Charge transfer with three strictly correlated electrons on 9 sites of a triangular lattice

A finite lattice model has three electrons, at most one per site. Along two unit vectors at 60°, the sites are A (3,0), B (0,1), C (1,1), D (2,1), E (9,0), F (7,1), G (8,1), H (9,1), J (7,2):

       A           E
  B C D         F G H
                 J

The Coulomb pair energy 36/r is rounded to w = 36, 21, 18, 14, 8, 7, 7, 6, 6, 5, 5, 5, 5, 4, 4 at squared distances r² = 1, 3, 4, 7, 21, 25, 28, 31, 36, 43, 49, 57, 64, 73, 81. For 0 ≤ x ≤ 0.5 the mean occupations are ρ = A 0.4, B x, C 0.3, D 0.1 + x, E 0.3, F 0.6 − x, G 0.4, H 0.5 − x, J 0.4. A plan is a mixture of configurations (lists of occupied sites) with these means, and V(x) is the least mean repulsion of any plan.

The pair energies are
   B  C  D E  F  G  H  J
A 14 21 36 6  8  6  5  7
B    36 18 4  5  5  4  5
C       36 5  6  5  5  5
D          5  7  6  5  6
E            21 36 36 18
F               36 18 36
G                  36 36
H                     21

Lower bounds. For a potential u on the sites, let c be the least of repulsion minus summed u over the 84 configurations. Averaging over a plan gives V(x) ≥ c + Σ u_i ρ_i(x), a line of slope u_B + u_D − u_F − u_H. Each u below is optimal at the stated x, and a configuration that attains c is in brackets.
1. At x = 0, u = (4, 0, 1, 2, 45, 47, 63, 44, 46) has c = 48 − 112 = −64 (AEG) and Σuρ = 109.4 − 89x, so V ≥ 45.4 − 89x.
2. At x = 0.5, u = (4, 0, 7, 8, 0, 3, 2, 0, 2) has c = 25 − 6 = 19 (ABG) and Σuρ = 7.9 + 5x, so V ≥ 26.9 + 5x.
3. Lines 1 and 2 cross at x ≈ 0.20, where u = (4, 0, 2, 3, 22, 24, 40, 22, 23) has c = 25 − 44 = −19 (ABG) and Σuρ = 59.7 − 43x, so V ≥ 40.7 − 43x.
4. Lines 1 and 3 cross at x ≈ 0.10, where u = (4, 0, 1, 2, 23, 25, 41, 22, 24) has c = 25 − 45 = −20 (ABG) and Σuρ = 61 − 45x, so V ≥ 41 − 45x.
5. Lines 2 and 3 cross at x ≈ 0.29, where u = (9, 0, 7, 8, 5, 24, 23, 5, 23) has c = 25 − 32 = −7 (ABG) and Σuρ = 43.3 − 21x, so V ≥ 36.3 − 21x.
6. Lines 2 and 5 cross at x ≈ 0.36, where u = (4, 0, 7, 8, 0, 19, 18, 0, 18) has c = 25 − 22 = 3 (ABG) and Σuρ = 30.3 − 11x, so V ≥ 33.3 − 11x.

Upper bounds. At both ends, and wherever the highest line changes, a plan attains it:
x = 0: 0.3 AFH + 0.2 CEJ + 0.2 FGH + 0.1 AFG + 0.1 CGJ + 0.1 DEJ costs 0.3·31 + 0.2·28 + 0.2·90 + 0.1·50 + 0.1·46 + 0.1·29 = 45.4.
Lines 1 and 4, x = 4.4/44 = 0.1: 0.2 AFH + 0.2 DEJ + 0.1 AFG + 0.1 AGH + 0.1 BFH + 0.1 CEJ + 0.1 CFG + 0.1 CGJ costs 0.2·31 + 0.2·29 + 0.1·50 + 0.1·47 + 0.1·27 + 0.1·28 + 0.1·47 + 0.1·46 = 36.5.
Lines 4 and 3, x = 0.3/2 = 0.15: 0.25 AFH + 0.25 DEJ + 0.15 CFG + 0.1 ABG + 0.1 CGJ + 0.05 AGH + 0.05 BFH + 0.05 CEJ costs 0.25·31 + 0.25·29 + 0.15·47 + 0.1·25 + 0.1·46 + 0.05·47 + 0.05·27 + 0.05·28 = 34.25.
Lines 3 and 5, x = 4.4/22 = 0.2: 0.3 DEJ + 0.2 ABG + 0.2 AFH + 0.1 CFG + 0.1 CFH + 0.1 CGJ costs 0.3·29 + 0.2·25 + 0.2·31 + 0.1·47 + 0.1·29 + 0.1·46 = 32.1.
Lines 5 and 6, x = 3/10 = 0.3: 0.3 ABG + 0.3 DEJ + 0.1 ACG + 0.1 CFH + 0.1 CFJ + 0.1 DFH costs 0.3·25 + 0.3·29 + 0.1·32 + 0.1·29 + 0.1·47 + 0.1·30 = 30.
Lines 6 and 2, x = 6.4/16 = 0.4: 0.3 DEJ + 0.2 ABG + 0.2 ACG + 0.1 BDF + 0.1 BDJ + 0.1 CFH costs 0.3·29 + 0.2·25 + 0.2·32 + 0.1·30 + 0.1·29 + 0.1·29 = 28.9.
x = 0.5: 0.3 ACG + 0.2 BDJ + 0.2 DEJ + 0.1 ABG + 0.1 BDE + 0.1 BDF costs 0.3·32 + 0.2·29 + 0.2·29 + 0.1·25 + 0.1·27 + 0.1·30 = 29.4.
Mixing neighbouring plans attains it in between, so V is exact throughout. Its greatest sag below its end-to-end chord is 6.9, and relative to that the largest gap was 63% with 2 lines, 28% with 3 or 4 and 8.9% with 5.

At a kink two potentials are optimal, so their difference stops a combination of counts n from fluctuating:
x | slope | in every optimal plan
0.1 | −89 → −45 | n(ABCD) = 1
0.15 | −45 → −43 | 2n(CD) + n(ABH) = 2
0.2 | −43 → −21 | 22n(ACD) + 17n(BFJ) = 39
0.3 | −21 → −11 | n(BCD) = 1
0.4 | −11 → 5 | n(FGJ) = 1
For any bias b between −89 and −45, V(x) − bx is least at x = 0.1.